An electron in a layer with a Coulomb-like wall potential and an electric field: local-energy bounds

In effective atomic units, H = −½ d²/dz² − 1/z − 0.1z acts in the 1D continuum region 0 < z < 4, with ψ = 0 on both walls. The electric force is 0.1, towards the right wall. Bound E, the lowest level, from both sides.

Bounds, including intermediate ones, are rounded outwards (lower ones down, upper ones up). Gaps and shortfalls come from the printed numbers.

The term −0.1z is at least −0.4. Removing the wall at z = 4 lowers every level, to the Coulomb level n = 1, so E ≥ −1²/(2·1²) − 0.4 = −0.9000. The tangent 1/z ≤ (1/8)/z² + 2 turns the empty cavity's Bessel order 1/2 into 0. That function's first positive zero exceeds 2.404, so E ≥ 2.404²/32 − 2 − 0.4 ≥ −2.220.

Put z = 4x and write ψ = f(x). On 0 < x < 1,
  Hf = [−5x f″ − (40 + 64x²)f]/(160x).
The boundary conditions are f(0) = 0 and f(1) = 0. If f > 0 inside, E lies between the extremes of the local energy e = Hf/f (Barta). For e to stay finite, f needs f″(0) = −8f′(0) and f″(1) = 0.

For f = a₀ + a₁x + a₂x² + a₃x³ + a₄x⁴ that means a₀ = 0, 4a₁ + a₂ = 0, a₀ + a₁ + a₂ + a₃ + a₄ = 0 and a₂ + 3a₃ + 6a₄ = 0, so f = 3x − 12x² + 14x³ − 5x⁴ = x(1 − x)(3 − 9x + 5x²). It has a zero between 0 and 1/2, since f(1/2) = −1/16, and gives no bound.

Degree 6 allows:
  f = x(1 − x)(6 − 18x + 28x² − 21x³ + 6x⁴) = 6x − 24x² + 46x³ − 49x⁴ + 27x⁵ − 6x⁶,
  f′ = 6 − 48x + 138x² − 196x³ + 135x⁴ − 36x⁵,
  f″ = −48 + 276x − 588x² + 540x³ − 180x⁴,
  160x·Hf = −420x² + 716x³ + 796x⁴ − 3124x⁵ + 3376x⁶ − 1728x⁷ + 384x⁸,
  e = (−105 + 74x + 273x² − 508x³ + 336x⁴ − 96x⁵)/(240 − 720x + 1120x² − 840x³ + 240x⁴).
Expand both polynomials in x^j(1 − x)^(5 − j):
j | numerator | denominator | ratio
0 | −105 | 240 | −0.438
1 | −451 | 480 | −0.940
2 | −481 | 640 | −0.752
3 | −295 | 600 | −0.492
4 | −90 | 240 | −0.375
5 | −26 | 40 | −0.650
The denominators are positive, so f has no other zero and e is a weighted mean of the ratios. Rows 1 and 4 prove −0.940 ≤ E ≤ −0.375. Subdivision sharpens that to −0.679 ≤ E ≤ −0.437, with e least near x = 0.37.

Degree 9 does better:
  f = x(1 − x)(13 − 39x + 73x² − 96x³ + 91x⁴ − 59x⁵ + 23x⁶ − 4x⁷) = 13x − 52x² + 112x³ − 169x⁴ + 187x⁵ − 150x⁶ + 82x⁷ − 27x⁸ + 4x⁹,
  f′ = 13 − 104x + 336x² − 676x³ + 935x⁴ − 900x⁵ + 574x⁶ − 216x⁷ + 36x⁸,
  f″ = −104 + 672x − 2028x² + 3740x³ − 4500x⁴ + 3444x⁵ − 1512x⁶ + 288x⁷,
  160x·Hf = −1280x² + 4828x³ − 8612x⁴ + 7852x⁵ − 404x⁶ − 7688x⁷ + 9240x⁸ − 5408x⁹ + 1728x¹⁰ − 256x¹¹,
  e = (−320 + 887x − 1266x² + 697x³ + 596x⁴ − 1326x⁵ + 984x⁶ − 368x⁷ + 64x⁸)/(520 − 1560x + 2920x² − 3840x³ + 3640x⁴ − 2360x⁵ + 920x⁶ − 160x⁷).
Expand both polynomials in x^j(1 − x)^(8 − j):
j | numerator | denominator | ratio
0 | −320 | 520 | −0.6154
1 | −1673 | 2600 | −0.6435
2 | −4017 | 6560 | −0.6123
3 | −6192 | 10040 | −0.6167
4 | −6264 | 10040 | −0.6239
5 | −4167 | 6720 | −0.6201
6 | −1771 | 2880 | −0.6149
7 | −456 | 720 | −0.6333
8 | −52 | 80 | −0.6500
Rows 8 and 2 prove −0.6500 ≤ E ≤ −0.6123.

The next level is Δ ≈ 0.830 higher. Polynomials fitted to flatten e about a numerical solution's energy, checked exactly, give:
degree | lower | upper | gap/Δ | seconds
6 | −0.72 | −0.46 | 0.31 | 0.007
8 | −0.630 | −0.616 | 0.017 | 0.01
10 | −0.62303 | −0.62259 | 5.3e-4 | 0.01
12 | −0.6228190 | −0.6228094 | 1.2e-5 | 0.02
15 | −0.622814261 | −0.622814241 | 2.4e-8 | 0.03

At E ≈ −0.622814 the eigenfunction's series begins x − 4x² + 8.66x³ − 13.5x⁴ + 16.6x⁵, and f/13 begins x − 4x² + 8.62x³ − 13x⁴ + 14.4x⁵. The printed f of degree 9 has ⟨z⟩ ≈ 1.454, against 1.453 for the eigenfunction (both uncertified). Its bounds are 0.045 Δ apart, while its mean energy is only 2.4e-6 Δ above E (from unrounded values). The comparison bounds fall short of the best upper bound by 0.33 Δ (free atom) and 1.9 Δ (inverse-square tangent).

Local-energy bounds on the same level as the outer wall moves:
outer wall's z | lower | upper
2.8 | −0.50844 | −0.50843
3.6 | −0.60096 | −0.60095
4 | −0.62282 | −0.62281
5.2 | −0.65434 | −0.65433